Quenched free energy of a disordered three-leg Ising ladder

Ising spins ± sit on an infinite three-leg ladder. A step adds a row of three, with weight x for each equal pair along a leg, u if its first two spins are equal and v if its last two are. Steps are independently of type A with x = 1, B with x = 4 or C with x = 2, with probabilities 1/2, 1/4 and 1/4, and u = 2 and v = 1 throughout. Bound γ = lim ⟨ln Z⟩/N = −βf per step.

Bounds are rounded outwards (lower ones down, upper ones up), and the gaps between them come from the printed numbers.

The state is the last row up to reversal of all spins, +++, ++−, +−− or +−+. From the old state (row) to the new (column), the transfer matrices are A = [4 4 2 2; 4 4 2 2; 4 4 2 2; 4 4 2 2], B = [130 40 20 20; 40 130 20 20; 40 40 65 20; 40 40 20 65] and C = [18 12 6 6; 12 18 6 6; 12 12 9 6; 12 12 6 9].

By Jensen, averaging Z itself bounds γ from above: (1/2)A + (1/4)B + (1/4)C = [78 30 15 15; 30 78 15 15; 30 30 39 15; 30 30 15 39]/2 has the characteristic polynomial λ⁴ − 117λ³ + 4212λ² − 59616λ + 290304 and top eigenvalue (81 + 3√281)/2 ≈ 65.6446, so γ ≤ 4.1843. Multiplying each type's matrix by some c > 0 only adds ⟨ln c⟩ to γ, but can improve this annealed bound (Morita). Annealing shifts the types' frequencies to 0.090, 0.754 and 0.156, and c = (13, 1, 4) counters that. It gives [306 192 96 96; 192 306 96 96; 192 192 153 96; 192 192 96 153]/4, with eigenvalue (747 + 3√39657)/8 ≈ 168.0527, and subtracting (1/2) ln 13 + (1/4) ln 4 leaves γ ≤ 3.4953. Such weights on runs of 2 and 3 steps give 3.4905109 and 3.4905109. From below, ln Z is convex in the entries' logarithms, so each entry may be replaced by its geometric mean: [13.91022 9.361389 4.680695 4.680695; 9.361389 13.91022 4.680695 4.680695; 9.361389 9.361389 6.955109 4.680695; 9.361389 9.361389 4.680695 6.955109] has eigenvalue 31.9147, and γ ≥ 3.4630.

End the product of matrices with the column e = (1, 1, 1, 1), which doesn't change γ. A step M after the k steps W multiplies Z by a weighted mean of the ratios of WMe's components to We's, whatever came earlier. So the mean logarithms of the least and greatest ratio bound γ.
k = 0: Ae = (12, 12, 12, 12): 12; Be = (210, 210, 165, 165): 165 to 210; Ce = (42, 42, 39, 39): 39 to 42. So (1/2) ln 12 + (1/4) ln 165 + (1/4) ln 39 ≤ γ ≤ (1/2) ln 12 + (1/4) ln 210 + (1/4) ln 42, or 3.434 ≤ γ ≤ 3.514.
k = 1: AAe = (144, 144, 144, 144): 12; ABe = (2340, 2340, 2340, 2340): 195; ACe = (492, 492, 492, 492): 41; BAe = (2520, 2520, 1980, 1980): 12; BBe = (42300, 42300, 30825, 30825): 2055/11 to 1410/7; BCe = (8700, 8700, 6675, 6675): 445/11 to 290/7; CAe = (504, 504, 468, 468): 12; CBe = (8280, 8280, 7515, 7515): 2505/13 to 1380/7; CCe = (1728, 1728, 1593, 1593): 531/13 to 288/7. So 3.4846 ≤ γ ≤ 3.4927.

Gaps are relative to the plain annealed bound's excess over the last row's midpoint, 0.694.
k | sequences | γ ≥ | γ ≤ | gap | time
1 | 9 | 3.4846 | 3.4927 | 1.2% | <0.01 s
2 | 27 | 3.48992 | 3.49072 | 0.12% | <0.01 s
3 | 81 | 3.490454 | 3.490531 | 0.011% | <0.01 s
4 | 243 | 3.4905054 | 3.4905128 | 0.0011% | <0.01 s
5 | 729 | 3.49051030 | 3.49051101 | 0.00010% | <0.01 s

The periodic chain ABCA grows at 3.4900 per step, below γ. Long pure stretches, with eigenvalues 12, (255 + 15√89)/2 and (45 + 9√17)/2, give 3.4936, above γ.